Do the singlet and triplet cross? 8 electrons in 6 orbitals of carbamic acid with its C–O3 bond stretched to 1.95 Å, and a second shape

Carbamic acid (CH₃NO₂, SMILES NC(=O)O, with its heavy atoms numbered from the left), with its C–O3 bond stretched from 1.20 to 1.95 Å. It lies in the xy plane. Bond lengths in Å: N–C 1.35. We keep 8 electrons in 6 localized RHF/cc-pVDZ orbitals, and freeze the other 24. Filled in the mean field: 1 = πz(N–C), 2 = σ(C–O3), 3 = p(O3), 4 = pz(O3). Empty: 5 = σ*(C–O3), 6 = πz*(N–C).
H = Σ h_pq E_pq + ½ Σ (pq|rs) (E_pq E_rs − δ_qr E_ps), where E_pq = a†_p↑ a_q↑ + a†_p↓ a_q↓. It is defined by these rounded integrals, in millihartree, with h_pq = h_qp and (pq|rs) = (qp|rs) = (rs|pq). Any others are small, and are set to zero.
h11 = −2441, h22 = −3339, h33 = −3680, h44 = −3676, h55 = −3549, h66 = −2413, h14 = −5, h16 = 145, h23 = 8, h25 = 377, h35 = 1, h46 = −133
(11|11) = 583, (11|22) = 303, (11|33) = 187, (11|44) = 187, (11|55) = 230, (11|66) = 413, (22|22) = 608, (22|33) = 398, (22|44) = 400, (22|55) = 492, (22|66) = 470, (33|33) = 762, (33|44) = 685, (33|55) = 635, (33|66) = 248, (44|44) = 758, (44|55) = 634, (44|66) = 252, (55|55) = 680, (55|66) = 332, (66|66) = 542
(12|12) = 7, (16|16) = 86, (23|23) = 11, (24|24) = 12, (25|25) = 137, (26|26) = 53, (34|34) = 37, (35|35) = 32, (45|45) = 32, (46|46) = 12, (56|56) = 16
(11|14) = −5, (11|16) = 93, (11|23) = −5, (11|25) = 59, (11|46) = −21, (22|14) = 7, (22|16) = −76, (22|25) = 81, (22|46) = −10, (33|14) = −5, (33|16) = −26, (33|25) = −152, (33|46) = 57, (44|14) = −6, (44|16) = −27, (44|25) = −150, (44|46) = 66, (55|16) = −44, (55|25) = −109, (55|46) = 41, (66|14) = 7, (66|16) = −56, (66|25) = 114, (66|46) = −29
(12|15) = 3, (12|24) = 4, (12|26) = −19, (12|56) = −10, (14|16) = −7, (14|25) = 6, (15|26) = −9, (15|56) = −5, (16|25) = −26, (16|46) = 4, (23|35) = −16, (24|26) = −11, (24|45) = −16, (24|56) = −8, (25|46) = −33, (26|45) = −3, (26|56) = 28, (34|36) = 5, (45|56) = 3

H′ is for the same electrons at another shape. Carbamic acid (CH₃NO₂, SMILES NC(=O)O, with its heavy atoms numbered from the left), with its C–O3 bond stretched from 1.20 to 2.30 Å. It lies in the xy plane. Bond lengths in Å: N–C 1.35. We keep 8 electrons in 6 localized RHF/cc-pVDZ orbitals, and freeze the other 24. Filled in the mean field: 1 = πz(N–C), 2 = sp(C), 3 = p(O3), 4 = pz(O3). Empty: 5 = p′(O3), 6 = πz*(N–C).
H′ has the same form, plus the constant −598 for the change in the energy of the nuclei and frozen electrons:
h11 = −2359, h22 = −2960, h33 = −3583, h44 = −3583, h55 = −3537, h66 = −2269, h16 = 121, h23 = 5, h25 = −278, h35 = 1, h46 = −59
(11|11) = 582, (11|22) = 311, (11|33) = 166, (11|44) = 166, (11|55) = 193, (11|66) = 413, (22|22) = 608, (22|33) = 312, (22|44) = 313, (22|55) = 377, (22|66) = 485, (33|33) = 784, (33|44) = 707, (33|55) = 674, (33|66) = 210, (44|44) = 785, (44|55) = 675, (44|66) = 211, (55|55) = 723, (55|66) = 261, (66|66) = 547
(12|12) = 8, (16|16) = 85, (23|23) = 5, (24|24) = 5, (25|25) = 82, (26|26) = 61, (34|34) = 39, (35|35) = 36, (45|45) = 36, (56|56) = 8
(11|16) = 93, (11|23) = −3, (11|25) = −50, (11|46) = −9, (22|14) = 3, (22|16) = −78, (22|25) = −96, (22|46) = −8, (33|14) = −3, (33|16) = −20, (33|25) = 123, (33|46) = 27, (44|14) = −4, (44|16) = −20, (44|25) = 124, (44|46) = 32, (55|16) = −30, (55|25) = 112, (55|46) = 23, (66|16) = −56, (66|25) = −98, (66|46) = −12
(12|15) = −3, (12|26) = −21, (12|56) = 7, (14|16) = −3, (15|26) = 6, (16|25) = 21, (23|35) = 11, (24|26) = −6, (24|45) = 11, (25|46) = 11, (26|56) = −21

Do the lowest singlet and triplet levels change places between the two shapes? Prove the answer. Only the symmetries named below are compared. The answer is for these Hamiltonians, not the real molecule. The exact low levels and their states were computed first, by diagonalization. No proof relies on them, but they were used to pose the problem, and help to choose the symmetry, where to start and which bounds to try or keep. A ket such as |222ud0⟩ is the normalized, spin-adapted configuration with those occupations n1, n2, …, where u and d are single electrons that raise and lower the running spin by ½ (Condon–Shortley phases, creators in orbital order). Numbers are shown rounded, so 0.00 need not be exactly zero, and bounds are rounded outwards. Any number whose inputs aren't all shown comes from unrounded values, and a list of the lowest or largest may stop within a tie.

Setting up
¹E₁ ≤ ¹E₂ ≤ … are the levels of H on the 105 singlet configurations of 8 electrons.
Measure energies from ⟨222200|H|222200⟩ = −15055. The mean field of |222200⟩, F_pq = h_pq + Σ_r n_r [(pq|rr) − ½(pr|rq)], has F11 = −511, F22 = −559, F33 = −426, F44 = −423, F55 = 232, F66 = 202 and F14 = −16, with the rest at most 2 in size.
The lowest diagonal energies:
  |222200⟩ at 0
  ⟨222ud0|H|222ud0⟩ = F55 − F44 − (44|55) + 2(45|45) = 232 + 423 − 634 + 2·32 = 85 (pz(O3) → σ*)
  |22u2d0⟩ at 87
Every term of H conserves the parity of n2 + n3 + n5. ³E₁ ≤ ³E₂ ≤ … are the levels of H on the 54 triplet configurations of 8 electrons with n2 + n3 + n5 odd.
The lowest diagonal energies:
  ⟨222uu0|H|222uu0⟩ = F55 − F44 − (44|55) = 232 + 423 − 634 = 21
  |22uu20⟩ at 167, |2u220u⟩ at 291, |2uu2ud⟩ at 369, |22u20u⟩ at 380
¹E′₁ ≤ ¹E′₂ ≤ … are the levels of H′ on the 105 singlet configurations of 8 electrons. In the working for a level of H′, every H and integral refers to H′. The mean field of |222200⟩ in H′ has F11 = −499, F22 = −498, F33 = −473, F44 = −470, F55 = 147 and F66 = 223, with the rest at most 4 in size.
The lowest diagonal energies:
  |222200⟩ at 32
  ⟨222ud0|H′|222ud0⟩ = 32 + F55 − F44 − (44|55) + 2(45|45) = 32 + 147 + 470 − 675 + 2·36 = 46 (pz(O3) → p′(O3))
  |22u2d0⟩ at 50
Every term of H′ conserves the parity of n2 + n3 + n5. ³E′₁ ≤ ³E′₂ ≤ … are the levels of H′ on the 54 triplet configurations of 8 electrons with n2 + n3 + n5 odd.
The lowest diagonal energies:
  ⟨222uu0|H′|222uu0⟩ = 32 + F55 − F44 − (44|55) = 32 + 147 + 470 − 675 = −26
  |22uu20⟩ at 34, |2u220u⟩ at 268

Second-order estimates
A configuration with coupling r that lies Δ higher should lower a state by the gain √(Δ²/4 + r²) − Δ/2 ≈ r²/Δ. Summed gains steer the work but prove nothing:
  ¹E₁ from |222200⟩: 0 − 16 for |202220⟩ (r = 137, Δ = 1176) − 6.9 for |022202⟩ (r = 86, Δ = 1071) − 20 for the rest = −43
  ³E₁ from |222uu0⟩: 21 − 6.4 for |022uu2⟩ (r = 86, Δ = 1141) − 2.8 for |202uu2⟩ (r = 53, Δ = 995) − 9.2 for the rest = 3
  ¹E′₁ from |222200⟩: 32 − 10 for |222020⟩ (r = 36, Δ = 114) − 9.8 for |220220⟩ (r = 36, Δ = 123) − 20 for the rest = −8
  ³E′₁ from |222uu0⟩: −26 − 6.4 for |022uu2⟩ (r = 85, Δ = 1129) − 4.5 for |202uu2⟩ (r = 61, Δ = 820) − 2.5 for the rest = −39

So try to prove ³E₁ − ¹E₁ > 0, which takes a lower bound on ³E₁ and an upper bound on ¹E₁.

A trial state for ¹E₁
Let ψ be the normalized lowest state in a trial space of selected configurations, with the mean μ (an upper bound), the residual r = (H − μ)ψ and the variance σ² = |r|². Select |222200⟩. Then μ = 0.0 and σ² = 37300. Each addition cancels its share of σ², but brings new residuals.
Candidates to add:
  |222020⟩: r = 32, Δ = 276, gain 3.7, share 3%
  |220220⟩: r = 32, Δ = 282, gain 3.6, share 3%
  |2u2udd⟩: r = 52, Δ = 623, gain 4.3, share 7%
  |202220⟩ (σ² → σ*²): r = 137, Δ = 1176, gain 16, share 50%
  |202202⟩: r = 53, Δ = 898, gain 3.1, share 8%
  |022202⟩ (πz² → πz*²): r = 86, Δ = 1071, gain 6.9, share 20%
This step's goal is to bring the upper bound on ¹E₁ below −27.2. Steps of fewer configurations were tried first, but the best of each size falls short of that. Add all but |220220⟩ and |202202⟩, the best four of these for μ. Then μ = −28.66 and σ² = 7920. Choosing by share gives μ = −28.3, σ² = 6430.

A lower bound on ³E₁
The bootstrap bounds an operator from below by writing it, at fixed electron number and spin, as a constant plus spin-summed squares |O|² = O†O of combinations of aa, a†a† or a†a (the P, Q and G conditions). Its certificates are checked exactly but not printed. The bootstrap of H itself gives ³E₁ ≥ −9. Below, P†_pq creates a normalized singlet pair. In |222uu0⟩ the squares add up to 30, with 12 from densities, 0.3 from spin densities, 11 from hole pairs and the rest from electron pairs. That includes 8.4 from 351|P†_11 + 0.5P†_22 + 0.3P†_16 + 0.2P†_55 + 0.2P†_66 + …|² and 7.8 from 134|E_25 + 0.7n6 − 0.5(n4 − 1) + 0.5(n1 − 2) + 0.14E_52 + 0.11 + …|².

Hence ³E₁ − ¹E₁ ≥ −9 + 28.6 = 19.6, which is above 0. At the first shape the singlet is lower.

So try to prove ³E′₁ − ¹E′₁ < 0, which takes an upper bound on ³E′₁ and a lower bound on ¹E′₁.

A trial state for ³E′₁
Select |222uu0⟩. Then μ = −26.0 and σ² = 12600.

A lower bound on ¹E′₁
The bootstrap of H′ itself gives ¹E′₁ ≥ −17. In |222200⟩ the squares add up to 49, with 11 from densities, 2 from spin densities, 30 from hole pairs and the rest from electron pairs. That includes 21 from 151|P†_22 + 0.6P†_33 + 0.5P†_44 + 0.4P†_55 + 0.2P†_11 + …|² and 8.6 from 97|E_25 − 0.9n6 − 0.6(n1 − 2) + 0.6(n4 − 2) + 0.2E_52 + …|².

Hence ³E′₁ − ¹E′₁ ≤ −26 + 17 = −9, which is below 0. At the second shape the triplet is lower. So they change places.